Building the Kantorovich potential of four electrons on 8 sites of a Lieb lattice

A finite lattice model has four electrons, at most one per site. The sites are A (1,0), B (0,1), C (1,1), D (2,1), E (1,2), F (0,3), G (1,3), H (2,3):

    A
  B C D
    E
  F G H

The softened Coulomb pair energy 240/(r + 1) is rounded to w = 120, 99, 80, 74, 63, 60, 58 at squared distances r² = 1, 2, 4, 5, 8, 9, 10. The mean occupations are ρ = A 0.1, B 0.3, C 0.3, D 0.2, E 0.5, F 0.9, G 0.9, H 0.8. A plan is a mixture of configurations (lists of occupied sites) with these means, and V is the least mean repulsion of any plan. No quantum state with these occupations has less.

The pair energies are
   B   C   D   E  F   G   H
A 99 120  99  80 58  60  58
B    120  80  99 80  74  63
C        120 120 74  80  74
D             99 63  74  80
E                99 120  99
F                   120  80
G                       120

Given any potential u on the sites, call a configuration's repulsion minus its sum of u its net energy. If c is the lowest of the 70 net energies, averaging gives V ≥ c + Σ u_i ρ_i. Start from the Hartree potential Σ_{j≠i} w_ij ρ_j, rounded: u = A 278, B 300, C 330, D 307, E 370, F 286, G 331, H 292. The lowest is BDEG, with c = 546 − 300 − 307 − 370 − 331 = −762, so V ≥ −762 + 1252.1 = 490.1.

If every lowest configuration has at most k electrons in a set S, but ρ(S) > k, raising u on S by δ gains δ(ρ(S) − k), until a fuller configuration ties. Each step scans many sets for an S with a large gain. It lists the configurations that are lowest, then one that ties with them soonest and its present net energy.
1. S = BCFGH has ρ = 3.2 but gets 2 from BDEG. BCGH has 4 there, at 531 − 300 − 330 − 331 − 292 = −722, so δ = 40/2 = 20. Now u = (278, 320, 350, 307, 370, 306, 351, 312), c = −802, V ≥ 514.1.
2. S = FGH has ρ = 2.6 but gets at most 2 from BCGH, BDEG. CFGH has 3 there, at 548 − 350 − 306 − 351 − 312 = −771, so δ = 31. Now u = (278, 320, 350, 307, 370, 337, 382, 343), c = −864, V ≥ 532.7.
3. S = EFG has ρ = 2.3 but gets at most 2 from BCGH, CFGH. AEFG has 3 there, at 537 − 278 − 370 − 337 − 382 = −830, so δ = 34. Now u = (278, 320, 350, 307, 404, 371, 416, 343), c = −932, V ≥ 542.9.
4. S = BDEGH has ρ = 2.7 but gets 2 from AEFG, CFGH. BDFG has 3 there, at 491 − 320 − 307 − 371 − 416 = −923, so δ = 9. Now u = (278, 329, 350, 316, 413, 371, 425, 352), c = −950, V ≥ 549.2.
5. S = EFGH has ρ = 3.1 but gets at most 3 from AEFG, BDFG, CFGH, DEFG. EFGH has 4 there, at 638 − 413 − 371 − 425 − 352 = −923, so δ = 27. Now u = (278, 329, 350, 316, 440, 398, 452, 379), c = −1031, V ≥ 551.9.
6. S = ABDH has ρ = 1.4 but gets 1 from AEFG, CFGH, DEFG, EFGH. BEFH has 2 there, at 520 − 329 − 440 − 398 − 379 = −1026, so δ = 5. Now u = (283, 334, 350, 321, 440, 398, 452, 384), c = −1036, V ≥ 553.9.
7. S = ABDFGH has ρ = 3.2 but gets 3 from AEFG, BEFH, CFGH, DEFG, EFGH. BFGH has 4 there, at 537 − 334 − 398 − 452 − 384 = −1031, so δ = 5. Now u = (288, 339, 350, 326, 440, 403, 457, 389), c = −1051, V ≥ 554.9.
8. S = ADH has ρ = 1.1 but gets 1 from AEFG, BEFH, BFGH, CFGH, DEFG, EFGH. AEFH has 2 there, at 474 − 288 − 440 − 403 − 389 = −1046, so δ = 5. Now u = (293, 339, 350, 331, 440, 403, 457, 394), c = −1056, V ≥ 555.4.
9. S = ABCDEGH has ρ = 3.1 but gets 3 from AEFG, AEFH, BEFH, BFGH, CFGH, DEFG, EFGH. BEGH has 4 there, at 575 − 339 − 440 − 457 − 394 = −1055, so δ = 1. Now u = (294, 340, 351, 332, 441, 403, 458, 395), c = −1059, V ≥ 555.5.

The lowest configurations can now be mixed into ρ, and such a plan attains the bound:
probability | configuration | repulsion | sum of u
0.3 | CFGH | 74 + 80 + 74 + 120 + 80 + 120 = 548 | 1607
0.2 | BFGH | 80 + 74 + 63 + 120 + 80 + 120 = 537 | 1596
0.2 | DEFG | 99 + 63 + 74 + 99 + 120 + 120 = 575 | 1634
0.1 | AEFH | 80 + 58 + 58 + 99 + 99 + 80 = 474 | 1533
0.1 | BEGH | 99 + 74 + 63 + 120 + 99 + 120 = 575 | 1634
0.1 | EFGH | 99 + 120 + 99 + 120 + 80 + 120 = 638 | 1697
Hence V = 0.3·548 + 0.2·537 + 0.2·575 + 0.1·474 + 0.1·575 + 0.1·638 = 555.5, which is 70.71 below the mean field, Σ_{i<j} w_ij ρ_i ρ_j = 626.21. Relative to that 70.71, the gap was 92% initially, 32% after step 2, 5.1% after step 5, 0.85% after step 7 and 0.14% after step 8.

Since c doesn't depend on ρ, the same u is a tangent bound for every other density:
charge moved | tangent bound | exact | an optimal plan
0.1 from E to B | 555.5 − 0.1·101 = 545.4 | 545.4 | 0.3 BFGH + 0.3 CFGH + 0.2 DEFG + 0.1 AEFH + 0.1 BEGH
0.2 from B to E | 555.5 + 0.2·101 = 575.7 | 575.7 | 0.3 CFGH + 0.3 EFGH + 0.2 DEFG + 0.1 AEFH + 0.1 BEGH
0.2 from E to C | 555.5 − 0.2·90 = 537.5 | 539.2 | 0.5 CFGH + 0.1 AEFH + 0.1 BDFG + 0.1 BEGH + 0.1 BFGH + 0.1 DEFG
0.6 from G to D | 555.5 − 0.6·126 = 479.9 | 502.5 | 0.3 DEFH + 0.2 BDFH + 0.2 CDFG + 0.1 AEFH + 0.1 BDGH + 0.1 CEFH